Strictly correlated electrons in Ru⁸⁺ 1s² (2s,2p)⁸ (3s,3p)⁸ 3d¹⁰ (4s,4p)⁸

In the continuum and atomic units, Ru⁸⁺ is given a spherical model density ρ by Slater's rules, with ζ rounded to two decimals. Each shell's radial distribution is ∝ r²ⁿ exp(−2ζr): 1s² has n = 1, ζ = 44 − 0.3 = 43.7; (2s,2p)⁸ has n = 2, ζ = (44 − 7·0.35 − 2·0.85)/2 → 19.93; (3s,3p)⁸ has n = 3, ζ = (44 − 7·0.35 − 8·0.85 − 2)/3 → 10.92; 3d¹⁰ has n = 3, ζ = (44 − 9·0.35 − 18)/3 → 7.62; (4s,4p)⁸ has n = 3.7, ζ = (44 − 7·0.35 − 18·0.85 − 10)/3.7 → 4.39. Pairs at distance d repel with w = 1/d. V is the least mean repulsion of any plan, a joint distribution of the 36 positions with density ρ.

Bounds on V are rounded outwards (lower ones down, upper ones up), and percentages come from the printed numbers unless stated otherwise. Lieb and Oxford's integral is replaced by an upper bound, and each ⟨1/r⟩_k is rounded up.

Per electron, the shells have
shell | ⟨1/r⟩ | ⟨r⟩ | ⟨r²⟩ | mean 1/d with itself and later shells
1s | 43.7 | 0.0343 | 0.00157 | 27.31, 9.737, 3.639, 2.540, 1.186
2sp | 9.96 | 0.125 | 0.0189 | 7.240, 3.554, 2.523, 1.186
3sp | 3.64 | 0.321 | 0.117 | 2.819, 2.264, 1.178
3d | 2.54 | 0.459 | 0.241 | 1.967, 1.152
4sp | 1.19 | 0.957 | 1.02 | 0.9445
The Hartree energy is U = ½∬ρρ/d ≈ 2·27.31 + 16·9.737 + 16·3.639 + 20·2.540 + 16·1.186 + 32·7.240 + 64·3.554 + 80·2.523 + 64·1.186 + 32·2.819 + 80·2.264 + 64·1.178 + 50·1.967 + 80·1.152 + 32·0.9445 ≈ 1643. The unrounded terms give 1642.787, which is used below.

Lieb and Oxford's inequality gives V ≥ U − 1.68∫ρ^(4/3) ≥ U − 1.68·159.4 ≥ 1374.

A simple plan puts electron k in the k-th concentric shell of unit charge, in a random direction. By Newton's theorem it sees the inner ones as central charges, so V ≤ Σ(k − 1)⟨1/r⟩_k ≤ 1·26.2 + 2·17.2 + 3·13.1 + 4·10.9 + 5·9.33 + 6·8.17 + 7·7.23 + 8·6.44 + 9·5.75 + 10·5.15 + 11·4.65 + 12·4.24 + 13·3.89 + 14·3.61 + 15·3.36 + 16·3.15 + 17·2.96 + 18·2.79 + 19·2.63 + 20·2.49 + 21·2.35 + 22·2.22 + 23·2.09 + 24·1.97 + 25·1.84 + 26·1.72 + 27·1.60 + 28·1.48 + 29·1.36 + 30·1.24 + 31·1.13 + 32·1.03 + 33·0.918 + 34·0.808 + 35·0.649 ≤ 1543.

Upper bounds. The mean number N(r) within r is 1, 2, … at r = 0.0293, 0.0492, 0.0682, 0.0848, 0.100, 0.115, 0.130, 0.147, 0.165, 0.184, 0.205, 0.226, 0.247, 0.268, 0.288, 0.308, 0.328, 0.349, 0.370, 0.391, 0.414, 0.439, 0.465, 0.494, 0.527, 0.563, 0.605, 0.653, 0.709, 0.774, 0.847, 0.932, 1.03, 1.16, 1.34. Cut ρ into 3600 thin shells of equal weight, deal them into 100 equally likely configurations, optimize each one's angles and rotate it at random. Placing electrons at N(r) = t, 1 + t, 2 + t, … for 0 < t < 1 gives V ≤ 1422.57, the zigzag t, 2 − t, 2 + t, 4 − t, 4 + t, … gives 1420.61, and annealing the deal gives 1420.12 (53 s).

Lower bounds. Suppose w ≥ g = u(r) + u(r′) + Σ_{l≤L} K_l(r, r′) P_l(cos θ) at all radii and mutual angles θ, where each kernel K_l is positive semidefinite. Summed over all pairs and self-pairs, its term is a sum of squared multipole moments, which average at least those of ρ (zero for l > 0). So V ≥ 35∫ρu + ½∬ρρK₀ − ½Σ∫ρK_l(r, r). A semidefinite program finds g in 22 radial splines, and interval arithmetic checks it everywhere, lowering it slightly where needed. Gaps to the best plan are relative to U − V ≈ 223:
L | unknowns | V ≥ | gap | time | g at r = r′ = 0.35
0 | 253 | 1081.48 | 152% | 8 s | 1.43
1 | 506 | 1346.69 | 33% | 17 s | 2.02 + 0.89 cos θ
2 | 759 | 1394.82 | 11% | 20 s | 2.20 + 1.18 cos θ + 0.41 P₂
3 | 1012 | 1413.84 | 2.8% | 27 s | 2.34 + 1.44 cos θ + 0.71 P₂ + 0.27 P₃
4 | 1265 | 1417.96 | 0.97% | 34 s | 2.39 + 1.56 cos θ + 0.87 P₂ + 0.40 P₃ + 0.11 P₄
6 | 1771 | 1418.90 | 0.55% | 53 s | 2.43 + 1.64 cos θ + 0.98 P₂ + 0.50 P₃ + 0.20 P₄ + 0.05 P₅
8 | 2277 | 1418.96 | 0.52% | 77 s | 2.43 + 1.64 cos θ + 0.98 P₂ + 0.50 P₃ + 0.20 P₄ + 0.05 P₅
Terms of g under 0.005 in size are left out.

So 1418.96 ≤ V ≤ 1420.12, and rounding outwards, −223.83 ≤ V − U ≤ −222.66. What follows is uncertified. In the best plan, multipole fluctuations account for 2% of the unrounded gap (l = 1), 3% (l = 2), 4% (l = 3), 4% (l = 4) and 4% (l = 5). The rest is any other l, w − g on the plan's pairs, and discretization. The point-charge-plus-continuum model of V − U, −1.451∫ρ^(4/3) + 0.005317∫|∇ρ|²/ρ^(4/3) ≈ −230.91 + 7.98 = −222.93, lies inside that bracket.

The bound's derivative approximates the Kantorovich potential v = δV/δρ; a trap −v would balance the repulsion. The last three columns are averages over the best plan, for an electron at r and for the count within r:
r | N(r) | ρ | v − v(1.7) | r² × outward force | distance to nearest neighbour | count's variance
0.013 | 0.22 | 17325 | 154 | 0.05 | 0.057 | 0.2
0.022 | 0.62 | 8305 | 151 | 0.21 | 0.055 | 0.2
0.092 | 4.47 | 618 | 116 | 3.56 | 0.089 | 0.4
0.15 | 8.18 | 203 | 94.9 | 6.83 | 0.13 | 1.4
0.23 | 12.20 | 71 | 75.0 | 10.86 | 0.18 | 0.6
0.31 | 16.10 | 41 | 60.9 | 14.65 | 0.23 | 0.9
0.39 | 19.94 | 24 | 50.2 | 17.93 | 0.28 | 0.9
0.49 | 23.86 | 11 | 39.9 | 21.47 | 0.33 | 1.2
0.64 | 27.74 | 3.9 | 28.8 | 25.28 | 0.43 | 1.3
0.89 | 31.52 | 1.2 | 16.8 | 29.18 | 0.60 | 0.7
1.5 | 35.49 | 0.080 | 2.63 | 32.81 | 1.1 | 0.3
1.7 | 35.80 | 0.027 | 0 | 33.31 | 1.2 | 0.2

How closely the rounded series for g follow w at r = r′ = 0.35:
θ | w | L = 1 | L = 2 | L = 4 | L = 8
15° | 10.94 | 2.88 | 3.71 | 5.08 | 5.46
30° | 5.52 | 2.79 | 3.48 | 4.42 | 4.62
45° | 3.73 | 2.65 | 3.14 | 3.60 | 3.65
60° | 2.86 | 2.47 | 2.74 | 2.85 | 2.86
75° | 2.35 | 2.25 | 2.34 | 2.32 | 2.34
90° | 2.02 | 2.02 | 2.00 | 2.00 | 2.02
105° | 1.80 | 1.79 | 1.73 | 1.79 | 1.80
120° | 1.65 | 1.58 | 1.56 | 1.64 | 1.64
150° | 1.48 | 1.25 | 1.43 | 1.46 | 1.48
180° | 1.43 | 1.13 | 1.43 | 1.41 | 1.42

Each program's dual is a relaxed pair distribution. In any plan 36 + 2⟨Σ_{i<j} P_l(cos θ)⟩ is a mean square, but these distributions need to keep it nonnegative only for l ≤ L:
l | L = 1 | L = 2 | L = 4 | L = 8 | plan
1 | 0.1 | 0.2 | 0.2 | 0.2 | 0.2
2 | −578 | 0.8 | 1.3 | 1.2 | 1.7
3 | 86 | −581 | 1.3 | 2.7 | 2.1
4 | 482 | 413 | 14 | 14 | 13
5 | −24 | 13 | −198 | 23 | 25
6 | −315 | 414 | 255 | 40 | 55